A moment bootstrap for the ionic t–V model on a chain with four-rings and five sites per cell at n = 1/2

Spinless fermions move on an infinite one-dimensional lattice with sites A, B, C, D and E in each cell. Each cell's bonds, with the far end's cell offset in brackets, are of three types:
  α: A–E
  β: B–C, C–D
  γ: B–E, D–E, E–B(1), E–D(1)
Coordination numbers are 1 for A, 3 for B and D, 2 for C, and 5 for E.

  H = Σ_bonds [−t T_ij + V q_i q_j] + Σ_sites ε q_i,

with T_ij = c†_i c_j + h.c. and q_i = n_i − ½. Here t = 1 and V = 2; ε = −2 on A, B and D; ε = 2 on C and E. There are n = 1/2 fermions per site, or 5/2 per cell, and e is the ground-state energy per site. Which families of operators raise the lower bound on e most?

Bounds on e are rounded outwards (lower ones down, upper ones up). Gaps and percentages come from the rounded bounds.

For any operators O_a, the matrix ⟨O_a† O_b⟩ is positive semidefinite. The expectation values (moments) of a ground state averaged over the symmetries of H obey this. So the least energy of all symmetric moments that do, and that have the given density, is a lower bound, which a sum of squares certifies. Sites are named by position, so B1 is site B of cell 1. The equations of motion
  [c(A0), H] = −2 c(A0) − c(E0) + 2 q(E0) c(A0),
  [c(B1), H] = −[c(E0) + c(C1) + c(E1)] − 2 c(B1) + 2 [q(E0) + q(C1) + q(E1)] c(B1),
  [c(C0), H] = −[c(B0) + c(D0)] + 2 c(C0) + 2 [q(B0) + q(D0)] c(C0)
suggest which O to try.

Positive density matrices on single bonds, kept throughout, give e ≥ −2.243642. At that optimum the amplitudes g = ⟨c†_i c_j⟩ around site E have Σg² = 0.4539² + 4 × 0.4688² ≈ 1.085, above Pauli's limit ⟨n⟩(1 − ⟨n⟩) = 0.326 × 0.674 ≈ 0.220. Operators are taken from windows: those of radius 0 to 4, counted in bonds, around the sites B0 E0 hold 2, 8, 13, 18 and 23 sites. Taking as O every c_i and c†_i in the largest window gives −1.674247. With windows of radius 0, 1, 2, 3 and 4 this bound is −2.243642, −1.683801, −1.675317, −1.674345 and −1.674247.

Upper bounds come from trial states. Uncorrelated sites, filled at random so as to minimize just the on-site terms, have energy −19/15. A Hartree–Fock state with about equal densities on equivalent sites gives e ≤ −1.549382. Matrix-product states of bond dimension 16, 40 and 100 give e ≤ −1.550387, −1.550404 and −1.550406. A gap is the distance from a lower bound to −1.550406, relative to the energy −19/15 + 1.550406 ≈ 0.283739 gained over the uncorrelated sites.

Each round now tries every remaining family and keeps the best. One-site operators fill the window of radius 4, and the others that of radius 3, which has 23 bonds. Here a pair i, j is a bond; a triple i, j, k is any three connected sites; l is two bonds from i. Adjoints are included. The 7-site ρ is the density matrix of the sites A0 E0 A1 B1 C1 D1 E1. A ground state also has ⟨[H, O]⟩ = 0, which is tried for number-conserving O of low degree whose equation needs no new moments. Each entry is the rise of the rounded lower bound, in percent of the distance 0.123841 from −1.674247 to the upper bound, and 0 stands for anything under 0.05.
family | new moments at first | round 1 | round 2
{n_i, c†_i c_j} | 194 | 82.0 | 0.5
c_i c_j | 47 | 23.4 | 0
q_i c_j | 288 | 97.2 | kept
q_i q_j | 46 | 0 | 0
c_i c_j c_k | 315 | 0 | 0.1
c†_i c_l | 217 | 0 | 0
c_i c_l | 121 | 0 | 0
7-site ρ | 522 | 80.6 | 1.9
⟨[H, O]⟩ = 0 | 0 | no equations | 0.2
Most of what {n_i, c†_i c_j} offered in round 1 is also supplied by q_i c_j. Most of what 7-site ρ offered in round 1 is also supplied by q_i c_j.

In the ladder each row adds to those above it. The last columns are some uncertified means at one optimum. Sums and limits use their unrounded values.
added | moments | largest matrix | seconds for this solve alone | lower bound | gap | q_i on B and D | q_i on E | T_ij on α | T_ij on β | T_ij on γ | Σg² | Pauli's limit
bonds only | 10 | 2 | <0.1 | −2.243642 | 244% | 0.174 | −0.174 | 0.908 | 0.725 | 0.938 | 1.085 | 0.220
c_i | 53 | 23 | <0.1 | −1.674247 | 44% | 0.364 | −0.364 | 0.322 | 0.370 | 0.281 | 0.105 | 0.118
q_i c_j | 341 | 69 | 0.4 | −1.553931 | 1.2% | 0.454 | −0.444 | 0.167 | 0.246 | 0.198 | 0.046 | 0.053
7-site ρ | 814 | 69 | 2 | −1.551557 | 0.41% | 0.458 | −0.448 | 0.158 | 0.244 | 0.196 | 0.044 | 0.049
all the others at once | 2099 | 167 | 12 | −1.550865 | 0.16% | 0.460 | −0.449 | 0.156 | 0.244 | 0.195 | 0.044 | 0.049

From the bound −1.551557 after round 2, leaving out c_i costs 0.061154; q_i c_j costs 0.022849; 7-site ρ costs 0.002374.

Result: −1.550865 ≤ e ≤ −1.550406, a gap of 0.16%.